Replacing the long-range repulsion in a 12-dot piece of the square lattice by a short-range lower bound

The dots, with one orbital each, lie on a square grid:

 1   2   3   4
 5   6   7   8
         9  10  11
            12

The 15 nearest-neighbour bonds are 1–2–3–4, 5–6–7–8, 9–10–11, 1–5, 2–6, 3–7, 4–8, 7–9, 8–10 and 10–12. The Hamiltonian is H = −t Σ hᵢⱼ + U Σ nᵢ↑nᵢ↓ + Σ Vᵢⱼnᵢnⱼ, where hᵢⱼ = Σσ (c†ᵢσ cⱼσ + h.c.) hops along a bond. Here t = 1 and U = 12, so energies are in units of t. The last sum has each pair of dots once. At r spacings apart, Vᵢⱼ is 6/r rounded to 0.01.

E₀ is the lowest energy of this finite extended Hubbard model with four electrons. How much of the repulsion can a short-range model keep, while staying below it as an operator?

Bounds are rounded outwards (lower ones down, upper ones up), and the uniform repulsion W is rounded down. Errors come from the printed numbers.

Up to one-body terms the repulsion is ½Σᵢⱼ Vᵢⱼnᵢnⱼ, with Vᵢᵢ = U. Some of its rows are:
dot 1: 12.00, 6.00, 3.00, 2.00, 6.00, 4.24, 2.68, 1.90, 2.12, 1.66, 1.34, 1.41
dot 2: 6.00, 12.00, 6.00, 3.00, 4.24, 6.00, 4.24, 2.68, 2.68, 2.12, 1.66, 1.66
dot 3: 3.00, 6.00, 12.00, 6.00, 2.68, 4.24, 6.00, 4.24, 3.00, 2.68, 2.12, 1.90
dot 4: 2.00, 3.00, 6.00, 12.00, 1.90, 2.68, 4.24, 6.00, 2.68, 3.00, 2.68, 2.00
dot 5: 6.00, 4.24, 2.68, 1.90, 12.00, 6.00, 3.00, 2.00, 2.68, 1.90, 1.46, 1.66
dot 6: 4.24, 6.00, 4.24, 2.68, 6.00, 12.00, 6.00, 3.00, 4.24, 2.68, 1.90, 2.12

Put xᵢ = nᵢ − ρᵢ, with ρ = (0.52, 0.25, 0.31, 0.45, 0.45, 0.18, 0.16, 0.21, 0.14, 0.28, 0.42, 0.63) rounded from the density of H's numerical ground state, so that Σxᵢ = 0; all eigenvalues below are on such neutral vectors. If V − W is positive semidefinite on them, dropping ½x·(V − W)x can only lower the energy. This is Onsager's argument, and it leaves the repulsion W and a one-body potential. The simpler model's ground state, tried in the full H, also gives an upper bound. A uniform on-site W can be as large as V's least eigenvalue, 3.274, whose charge pattern is (0.18, −0.34, 0.40, −0.27, −0.20, 0.34, −0.49, 0.36, 0.19, −0.24, 0.03, 0.04). With W = 3.27, the dropped term's mean in H's numerical ground state is spread over V's eigenvectors as follows.

eigenvalue v | ⟨x²⟩ along it | ½(v − 3.27)⟨x²⟩
3.274 | 0.2698 | 0.001
4.002 | 0.3033 | 0.111
5.055 | 0.3561 | 0.318
5.281 | 0.2500 | 0.251
5.912 | 0.2526 | 0.334
7.148 | 0.2663 | 0.516
7.732 | 0.2698 | 0.602
8.629 | 0.1943 | 0.521
10.993 | 0.1363 | 0.526
14.615 | 0.0951 | 0.539
20.714 | 0.0650 | 0.567

A small semidefinite program then chooses, for each of three ranges, a W that is positive semidefinite on neutral vectors and makes that mean nearly least, and V − W ⪰ 0 is checked exactly after rounding. The longest-ranged W is not shown. The table has each entry where some W isn't 0.

dot or pair | V | W on-site | W up to one bond
1 | 12.00 | 5.43 | 8.26
2 | 12.00 | 1.66 | 5.85
3 | 12.00 | 3.58 | 7.52
4 | 12.00 | 4.54 | 8.43
5 | 12.00 | 3.90 | 8.66
6 | 12.00 | 3.67 | 5.73
7 | 12.00 | 1.43 | 5.00
8 | 12.00 | 2.88 | 4.36
9 | 12.00 | 4.87 | 5.64
10 | 12.00 | 3.04 | 7.31
11 | 12.00 | 7.19 | 7.65
12 | 12.00 | 7.37 | 6.30
1–2 | 6.00 | 0 | 1.41
1–5 | 6.00 | 0 | 2.65
2–3 | 6.00 | 0 | 1.55
2–6 | 6.00 | 0 | 0.48
3–4 | 6.00 | 0 | 2.57
3–7 | 6.00 | 0 | 1.31
4–8 | 6.00 | 0 | 0.98
5–6 | 6.00 | 0 | 1.77
6–7 | 6.00 | 0 | 1.22
7–8 | 6.00 | 0 | 0.15
7–9 | 6.00 | 0 | 0.67
8–10 | 6.00 | 0 | 1.40
9–10 | 6.00 | 0 | 1.35
10–11 | 6.00 | 0 | 2.09
10–12 | 6.00 | 0 | 1.47

Each interacting model's energy is certified by Cholesky factorization in every spin sector, in about 2.4 s. The best determinant found, which breaks spin symmetry with |n↑ − n↓| up to 0.83, gives 10.059, which is 0.454 above the last row's upper bound. Errors are measured from that bound, as shares of this correlation energy.

W | largest eigenvalue of V − W | dropped term's mean in H's state | Σ⟨nᵢ↑nᵢ↓⟩ in the simpler model | E₀ ≥ | E₀ ≤ | lower bound's error
none (Hartree) | 20.71 | 8.306 | 0.42 | −1.277 | 15.195 | 2397%
uniform on-site | 17.44 | 4.286 | 0.12 | 4.463 | 10.928 | 1133%
on-site | 16.54 | 2.983 | 0.12 | 5.876 | 11.004 | 821%
up to one bond | 10.84 | 1.223 | 0.04 | 8.206 | 9.842 | 308%
up to two bonds | 3.35 | 0.341 | 0.04 | 9.240 | 9.632 | 80%
all of V | 0.00 | 0.000 | 0.03 | 9.604 | 9.605 | –

Cutting V off in the fluctuations x, while keeping the one-body potential, isn't safe. Taking U alone or U and the bonds' Vᵢⱼ as W leaves least eigenvalues of −8.73 and −7.35 in V − W, and gives energies of about 14.376 and 9.059, the first of which is above E₀.